How much do the electrons of Br³⁰⁺ repel?

Br³⁰⁺ (boron-like bromine) has 5 electrons and a fixed nucleus, with H = Σᵢ(−½∇ᵢ² − 35/rᵢ) + W (continuum, nonrelativistic, atomic units), where W sums 1/rᵢⱼ over 10 pairs. Bound ⟨W⟩ and ⟨Σ1/rᵢ⟩ in an exact ground state, of energy E.

Bounds are rounded outwards (lower ones down, upper ones up). The gap and percentages come from the printed numbers.

The Hartree–Fock determinant 1s² 2s² 2p ²P° gives E ≤ −1604.3. So for any number t, a lower bound L on H + tW gives, in the ground state, t⟨W⟩ ≥ L − E ≥ L + 1604.3. Smearing the 5 electrons to Gaussians of width s lowers their repulsion, and their difference from a screening charge (charges q shaped like exp(−r²/a²)) has a positive Coulomb energy. Dropping that square gives Onsager's inequality W ≥ Σᵢu(rᵢ) − D, with u(r) = maxₛ[Σq erf(r/√(a² + s²))/r − 1/(√(2π)s)] and D = ΣΣqq′/√(π(a² + a′²)). That leaves independent electrons, whose lowest levels we add up. At t = 0, (q, a) = (1.94, 0.049), (3, 0.17) gives D ≤ 88.89 (the unrounded sum of self-energies near 30.6, 21.1 and a cross term near 37.1). At a few radii, with one term for each Gaussian and the smeared electron's self-energy last, adding the terms as rounded:

r | best s | u(r) | screened charge 35 − ru
0.02 | 0.034 | 35.4 + 19.4 − 11.7 = 43.1 | 34.1
0.05 | 0.043 | 28.0 + 18.8 − 9.3 = 37.5 | 33.1
0.1 | 0.067 | 17.7 + 16.8 − 6.0 = 28.5 | 32.2
0.2 | 0.12 | 9.4 + 12.4 − 3.3 = 18.5 | 31.3
0.5 | 0.30 | 3.80 + 5.76 − 1.33 = 8.23 | 30.9

Lower bounds on the filled levels of −½∇² − 35/r + u are 1s² −573.68, 2s² −131.32, 2p −128.70, so E ≥ −1538.70 − 88.89 ≥ −1627.6. That gap, 23.3 or 1.5% of the upper bound's size, gets divided by t, so t can't be small, while a large t distorts the atom.

The ground state's kinetic energy is |E| (virial theorem), so rescaling it gives the sharper 2|E| − t⟨W⟩ ≤ 2√(|E||L|). As |E| − √(|E||L|) grows with |E| here, 1604.3 may stand for |E|. The table shows both versions.

t | L | ⟨W⟩, plain | ⟨W⟩, rescaled
−1 | −1684.4 | ≤ 80.1 | ≤ 79.2
−0.95 | −1681.6 | ≤ 81.4 | ≤ 80.5
−0.7 | −1667.2 | ≤ 89.9 | ≤ 89.0
−0.5 | −1655.8 | ≤ 103.0 | ≤ 102.2
−0.2 | −1638.8 | ≤ 172.5 | ≤ 171.6
1 | −1572.8 | ≥ 31.5 | ≥ 31.6
2 | −1520.1 | ≥ 42.1 | ≥ 42.6
3 | −1469.4 | ≥ 44.9 | ≥ 45.9
5 | −1375.0 | ≥ 45.8 | ≥ 47.6
7 | −1290.7 | ≥ 44.8 | ≥ 47.2
10 | −1195.3 | ≥ 40.9 | ≥ 43.9

At t = −1, the repulsion is gone, and L = −35²(2/2 + 3/8). Hence ⟨W⟩ ≤ 2(1604.3 − √(1604.3 × 1684.4))/(−1) ≤ 79.2.

At t = 5, with u and D multiplied by 6, (q, a) = (1.97, 0.054), (2.93, 0.22) gives 6D ≤ 437.95 (the unrounded sum of self-energies near 172, 93.4 and a cross term near 173) and, per electron, the lower bounds 1s² −411.54, 2s² −41.43, 2p −31.03, so H + tW ≥ −936.97 − 437.95 ≥ −1375.0. Hence ⟨W⟩ ≥ 2(1604.3 − √(1604.3 × 1375.0))/5 ≥ 47.6.

So 47.6 ≤ ⟨W⟩ ≤ 79.2, around the determinant's 78.3. The width is 40% of that value and 1.4 times the energy gap, and rescaling removed 7.9% of the plain interval. The virial theorem also gives 35⟨Σ1/rᵢ⟩ = ⟨W⟩ + 2|E|, so ⟨Σ1/rᵢ⟩ is between (47.6 + 3208.6)/35 ≥ 93.03 and (79.2 + 3255.2)/35 ≤ 95.27. The determinant has 2 × 34.623 + 2 × 8.234 + 1 × 8.201 ≈ 93.92, subshell by subshell. The ratio of repulsion to nuclear attraction, ⟨W⟩/(⟨W⟩ + 2|E|), lies between 0.014 and 0.025.